Bounds on the spin states of two spin-1 ions bridged by a radical ligand

The cluster has five orbitals and five electrons, with model parameters in eV:
- ions A and B: orbitals d₁ and d₂ at ε = −3.5; U = 3, J = 0.5
- ligand L: orbital π at ε = −0.5; U = 3
Each atom has Σ εᵢnᵢ + U Σ nᵢ↑nᵢ↓, plus Kanamori's (U − 5J/2)nᵢnⱼ − 2J Sᵢ·Sⱼ + J(c†ᵢ↑c†ᵢ↓cⱼ↓cⱼ↑ + h.c.) for each pair of its orbitals. The hopping −t Σσ (c†ᵢσ cⱼσ + h.c.) has t = 0.5 for A(d₁)–L(π) and B(d₁)–L(π); t = 0.3 for A(d₁)–B(d₁).

E(S) is this finite model's lowest energy with total spin S, measured from −11.5 eV, the rounded minimum without hopping. Which spin is lowest, and how much of the Hilbert space does a proof need?

Bounds are rounded outwards (lower ones down, upper ones up, after a tiny safety margin that can shift even round values). Differences and percentages come from the printed numbers.

Write n(s) for an atom with n electrons and spin s. The atomic multiplets used below are
- A and B: 1(1/2) at −3.5; 2(1) at −5.5; 2(0) at −4.5; 3(1/2) at −4
- L: 0(0) at 0; 1(1/2) at −0.5; 2(0) at 2

Sort the states of spin S into classes by the multiplet on each atom, merging classes that differ by a symmetry of the bond pattern. If a state's parts have lengths xₖ, then ⟨H⟩ ≥ Σ fₖxₖ² − 2Σ τₖₗxₖxₗ, where fₖ is class k's atomic energy and τₖₗ, for l < k, is the norm of the hopping between two classes. So this comparison matrix's lowest eigenvalue bounds E(S) from below. H also conserves the parity of the electron count in each of {A(d₁), L(π), B(d₁)}, A(d₂) and B(d₂), so each parity sector can have its own matrix, and E(S) is at least the least of their bounds. Numerically a lowest state lies in (odd, odd, odd) for S = 1/2, 3/2 and 5/2. There the matrix has eight classes for S = 1/2, five classes for S = 3/2 and one class for S = 5/2. Hopping within a class lowers f by the amount shown.

class | A L B | f | τ to earlier rows, S = 1/2 | τ to earlier rows, S = 3/2 | τ to earlier rows, S = 5/2 | x² at the bound, S = 3/2 | true weight
1 | 2(1) 1(1/2) 2(1) | 0 | – | – | – | 0.772 | 0.821
2 | 2(1) 1(1/2) 2(0) | 1 | – | – | no such state | 0.029 | 0.016
3 | 2(0) 1(1/2) 2(0) | 2 | – | no such state | no such state | – | –
4 | 3(1/2) 0(0) 2(1) | 2 | 0.707 to 1, 0.354 to 2, 0.150 within | 0.791 to 1, 0.354 to 2, 0.300 within | no such state | 0.137 | 0.136
5 | 3(1/2) 0(0) 2(0) | 3 | 0.612 to 2, 0.500 to 3, 0.260 to 4, 0.150 within | no such state | no such state | – | –
6 | 3(1/2) 1(1/2) 1(1/2) | 3.5 | 0.520 to 1, 0.424 to 2, 0.300 to 3, 0.500 to 4, 0.500 to 5 | 0.424 to 1, 0.424 to 2, 0.500 to 4 | no such state | 0.031 | 0.004
7 | 2(1) 2(0) 1(1/2) | 4.5 | 0.707 to 1, 0.354 to 2, 0.500 to 6, 0.150 within | 0.791 to 1, 0.354 to 2, 0.500 to 6, 0.300 within | no such state | 0.031 | 0.023
8 | 2(0) 2(0) 1(1/2) | 5.5 | 0.612 to 2, 0.500 to 3, 0.500 to 6, 0.260 to 7, 0.150 within | no such state | no such state | – | –

With their entries unrounded, the matrices' lowest eigenvalues are at least −0.559, −0.577 and −0.001. Next, keep all states below a cut in f. Alone they give an upper bound. Keeping their coupling to the rest, whose own block is replaced by floors from its comparison matrix, gives a lower bound. For S = 3/2 the cuts keep 2, 12 and 24 of 24 states. The last row is a verified diagonalization, and the others took 0.2 s in all.

method | E(1/2) | E(3/2) | E(5/2)
classes by charge alone | ≥ −0.713 | ≥ −0.662 | ≥ −0.001
classes by multiplet | ≥ −0.653 | ≥ −0.601 | ≥ −0.001
classes by multiplet and parity | ≥ −0.559 | ≥ −0.577 | ≥ −0.001
cut at 1 eV | [−0.559, 0.001] | [−0.577, 0.001] | [−0.001, 0.001]
cut at 3 eV | [−0.416, −0.249] | [−0.476, −0.323] | [−0.001, 0.001]
cut at 6 eV | [−0.394, −0.393] | [−0.454, −0.453] | [−0.001, 0.001]
all states | [−0.3938, −0.3937] | [−0.4536, −0.4535] | [−0.0001, 0.0001]

For S = 3/2 the multiplet bound in the sector shown misses the last row's upper end by 0.1235 eV, or 27% of |E(3/2)|, which measures the gain from hopping. Making the true state's couplings between classes all negative changes nothing, so the slack comes from its parts not attaining the norms and floors. The ground state is a quartet, and the doublet is 59.7 to 59.9 meV higher. Given its upper bound, the rows down to the cut at 3 eV already exclude the other spins shown.

With every hopping scaled, the bound by multiplet and parity and a numerical eigenvector give these brackets.

factor | E(1/2) | E(3/2) | E(5/2) | width/|E(3/2)|
0.25 | [−0.0291, −0.0257] | [−0.0334, −0.0287] | [−0.00001, 0.00001] | 16%
0.5 | [−0.124, −0.102] | [−0.141, −0.116] | [−0.00001, 0.00001] | 22%
1.5 | [−1.299, −0.836] | [−1.227, −0.947] | [−0.00001, 0.00001] | 30%
2 | [−2.208, −1.380] | [−1.985, −1.529] | [−0.00001, 0.00001] | 30%